A one-dimensional mixture of three Bose gases and one Fermi gas with contact repulsion

Spinless particles fill an infinite line, with ħ = 1, total density 1 and pair potentials λc δ(x − x′). We bound the ground-state energy per particle, E, at λ = 0.02, 0.2, 1 and 10.

Species | Density | Mass | c with A | c with B | c with C | c with D
A (boson) | 0.1 | 1 | 2 | 1 | 1 | 0
B (boson) | 0.2 | 1 | 1 | 4 | 2 | 2
C (boson) | 0.4 | 1 | 1 | 2 | 6 | 4
D (fermion) | 0.3 | 1 | 0 | 2 | 4 | –

Bounds on E and e(γ) are rounded outwards (lower ones down, upper ones up). Gaps come from the printed numbers.

A Lieb–Liniger gas of density n, inverse mass μ and coupling g has the energy density μn³e(γ)/2, with γ = g/(μn). Here e rises from γ at weak coupling to π²/3, and is enclosed from its integral equation, at the unrounded γ. The lowest state of any symmetry is bosonic, so this is a lower bound for any set of species that share μ and g. Split H into such pieces, where the μ's of those that hold a species add to at most its 1/mass, and the g's of those that hold a pair to at most its λc. The pieces' energies add to a lower bound. Like fermions never meet, so their coupling counts as ∞.

λ | Piece | n | μ | g | γ | e(γ) ≥ | Energy
0.02 | BCD | 0.9 | 0.05 | 0.04 | 0.889 | 0.5835 | 0.01063
0.02 | AB | 0.3 | 0.51 | 0.02 | 0.131 | 0.1117 | 0.00077
0.02 | AC | 0.5 | 0.49 | 0.02 | 0.0816 | 0.07216 | 0.00221
0.02 | CD | 0.7 | 0.037 | 0.04 | 1.54 | 0.8802 | 0.00559
0.02 | B | 0.2 | 0.44 | 0.02 | 0.227 | 0.1846 | 0.00032
0.02 | C | 0.4 | 0.423 | 0.02 | 0.118 | 0.1018 | 0.00138
0.02 | D | 0.3 | 0.913 | ∞ | ∞ | 3.289 | 0.04054
So E ≥ 0.0614.
0.2 | BCD | 0.9 | 0.38 | 0.4 | 1.17 | 0.7194 | 0.0996
0.2 | AB | 0.3 | 0.42 | 0.2 | 1.59 | 0.8973 | 0.0051
0.2 | AC | 0.5 | 0.21 | 0.2 | 1.90 | 1.016 | 0.0133
0.2 | CD | 0.7 | 0.26 | 0.4 | 2.20 | 1.116 | 0.0498
0.2 | B | 0.2 | 0.2 | 0.2 | 5.00 | 1.768 | 0.0014
0.2 | C | 0.4 | 0.15 | 0.2 | 3.33 | 1.435 | 0.0069
0.2 | D | 0.3 | 0.36 | ∞ | ∞ | 3.289 | 0.0160
So E ≥ 0.192.
1 | BCD | 0.9 | 0.63 | 2 | 3.53 | 1.481 | 0.3401
1 | AB | 0.3 | 0.366 | 1 | 9.11 | 2.243 | 0.0111
1 | AC | 0.5 | 0.0029 | 0.13 | 89.7 | 3.147 | 0.0006
1 | CD | 0.7 | 0.363 | 2 | 7.87 | 2.133 | 0.1328
1 | A | 0.1 | 0.6311 | 0.87 | 13.8 | 2.521 | 0.0008
1 | B | 0.2 | 0.004 | 1 | 1250 | 3.279 | 0.0001
1 | C | 0.4 | 0.0041 | 1.87 | 1140 | 3.278 | 0.0004
1 | D | 0.3 | 0.007 | ∞ | ∞ | 3.289 | 0.0003
So E ≥ 0.486. Unused coupling: AC 0.87.
10 | BCD | 0.9 | 1 | 20 | 22.2 | 2.773 | 1.0108
10 | A | 0.1 | 1 | 20 | 200 | 3.225 | 0.0016
So E ≥ 1.012. Unused coupling: AB 10, AC 10, BB 20, CC 40, CD 20.

From above, a group of species shares one Lieb–Liniger wavefunction, with μ averaged over its particles and g over its pairs. Groups that overlap are independent, and add the mean field λc n n′ for each two of their species. Separate domains divide the line; n is then the density inside one, and its energy is weighted by its share.

λ | Group | Domain (share) | n | μ | g | γ | e(γ) ≤ | Energy
0.02 | A | 1 (1) | 0.1 | 1 | 0.04 | 0.400 | 0.3030 | 0.00015
0.02 | B | 1 (1) | 0.2 | 1 | 0.08 | 0.400 | 0.3030 | 0.00121
0.02 | C | 1 (1) | 0.4 | 1 | 0.12 | 0.300 | 0.2361 | 0.00756
0.02 | D | 1 (1) | 0.3 | 1 | ∞ | ∞ | 3.290 | 0.04442
Mean field adds 0.01640, so E ≤ 0.0698.
0.2 | A | 1 (1) | 0.1 | 1 | 0.4 | 4.00 | 1.585 | 0.0008
0.2 | B | 1 (1) | 0.2 | 1 | 0.8 | 4.00 | 1.585 | 0.0063
0.2 | C | 1 (1) | 0.4 | 1 | 1.2 | 3.00 | 1.353 | 0.0433
0.2 | D | 1 (1) | 0.3 | 1 | ∞ | ∞ | 3.290 | 0.0444
Mean field adds 0.1640, so E ≤ 0.259.
1 | A | 1 (0.55) | 2/11 | 1 | 2 | 11.0 | 2.378 | 0.0039
1 | B | 1 (0.55) | 4/11 | 1 | 4 | 11.0 | 2.378 | 0.0314
1 | D | 1 (0.55) | 6/11 | 1 | ∞ | ∞ | 3.290 | 0.1468
1 | C | 2 (0.45) | 8/9 | 1 | 6 | 6.75 | 2.014 | 0.3183
Mean field adds 0.2545, so E ≤ 0.755.
10 | A | 1 (0.35) | 2/7 | 1 | 20 | 70.0 | 3.110 | 0.0127
10 | D | 1 (0.35) | 6/7 | 1 | ∞ | ∞ | 3.290 | 0.3626
10 | BC | 2 (0.65) | 12/13 | 1 | 40 | 43.3 | 3.007 | 0.7687
So E ≤ 1.144.

Method | λ = 0.02 | λ = 0.2 | λ = 1 | λ = 10
E ≥, pieces of one species (0.03 s per λ) | 0.0533 | 0.094 | 0.138 | 0.161
E ≥, pieces of up to two species (0.08 s) | 0.0599 | 0.174 | 0.390 | 0.566
E ≥, pieces of up to three species (0.1 s) | 0.0614 | 0.192 | 0.486 | 1.012
E ≥, pieces of up to four species (0.1 s) | 0.0614 | 0.192 | 0.486 | 1.012
E ≤, all independent | 0.0698 | 0.259 | 0.959 | 8.362
E ≤, one group | 1.6450 | 1.645 | 1.645 | 1.645
E ≤, all apart | 0.1612 | 0.494 | 1.009 | 1.542
E ≤, best grouping | 0.0698 | 0.259 | 0.755 | 1.144
best gap/upper bound | 12% | 26% | 36% | 12%